A one-dimensional cluster ABC with contact forces

The real line holds one particle A of mass 9, one particle B of mass 2 and a fixed centre C. H = Σpᵢ²/2mᵢ + Σgᵢⱼδ(xᵢ − xⱼ) over three pairs (ħ = 1), where g(AB) = −1, g(AC) = −4 and g(BC) = 0. Is ABC stable, and where is the bottom E of its spectrum?

Decimal bounds, including those on the margin of stability, are rounded outwards (lower ones down, upper ones up). Percentages come from the printed bounds.

A pair of reduced mass μ has the cusp exp(−κ|x|), with κ = −μg: κ(AB) = 1 × 18/11 = 18/11, κ(AC) = 4 × 9 = 36 and κ(BC) = 0 × 2 = 0. So AB is bound at −½ × 18/11 × 1 = −9/11 and AC is bound at −½ × 36 × 4 = −72.

Share each particle's kinetic energy equally among its attractive pairs (two for A, one for B), which then have reduced masses μ(AB) = 9/5 and μ(AC) = 18. That gives E ≥ −Σμg²/2 = −1449/10 = −144.9000.

Barta: E is at least the least Hψ/ψ of any positive ψ. The product ψ of the three cusps cancels every δ, and decays in each gap at the rate a = Σκ of the pairs spanning it. With vᵢ = −∂ᵢ ln ψ/mᵢ, the three orderings up to reflection have
ordering | a | v | Hψ/ψ = −Σ½mv² | probability
ABC | 414/11, 36 | −46/11, 9/11, 0 | −9522/121 − 81/121 = −873/11 | 1/46
ACB | 414/11, 18/11 | −46/11, 0, 9/11 | −9522/121 − 81/121 = −873/11 | 11/23
BAC | 18/11, 36 | −9/11, −42/11, 0 | −81/121 − 7938/121 = −729/11 | 1/2
The least value, in ABC and ACB, proves E ≥ −873/11 ≥ −79.3637. The probabilities go as 1/Πa, and averaging gives E ≤ −801/11 ≤ −72.8181.

The v need not be a gradient. Squaring ∂ᵢ + mᵢvᵢ proves E ≥ −max Σ½mv² whenever the separation speeds of two neighbours, before and after their exchange, add up to at least −2g: 2 for AB, 8 for AC and 0 for BC. The centre C keeps v = 0. The optimum rounds to this, with v reversed and negated in mirror images.
ordering | v | Σ½mv²
ABC | −4.01, 0.94, 0 | 73.24405
ACB | −4, 0, 0.94 | 72.8836
BAC | −1.05, −4, 0 | 73.1025
In ACB, for instance, AC has 4 + 4 = 8 with CAB and CB has 0.94 − 0.94 = 0 with ABC. Hence E ≥ −73.24405.

For an upper bound, let the rate in a gap depend freely on the two groups that it separates: a = 36.6 for A–BC, 1.9 for B–AC and 37.3 for C–AB.
ordering | probability | v | Σ½mv² | contacts Σga
ABC | 0.0251 | −61/15, −0.35, 0 | 74.54 | −36.6
ACB | 0.4921 | −61/15, 0, 0.95 | 75.32 | −146.4
BAC | 0.4828 | −0.95, −59/15, 0 | 70.52 | −1.9 − 149.2 = −151.1
The unrounded entries give E ≤ −72.9318, and sums of 3, 8 and 24 such functions give −72.9532, −72.9699 and −72.9708 (0.29 s).

Against E ≤ −72.9708, relative gaps are 99% for shared kinetic energy, 8.8% for Barta and 0.036% for the unrounded v, whose bound is −72.9970 (5 ms). Uncertified, the optimum's multipliers (and the trial state) give probability 0.500 (0.497) to ACB, 0.473 (0.477) to BAC and 0.027 (0.026) to ABC, while ⟨δ⟩ is 1.99 (1.91) for AB, 36.00 (36.00) for AC and 1.88 (1.87) for BC.

Thresholds are −72 for B + AC, −9/11 for C + AB and 0 for A + BC. So ABC is stable, by at least 0.9708 and at most 0.9970, against B + AC.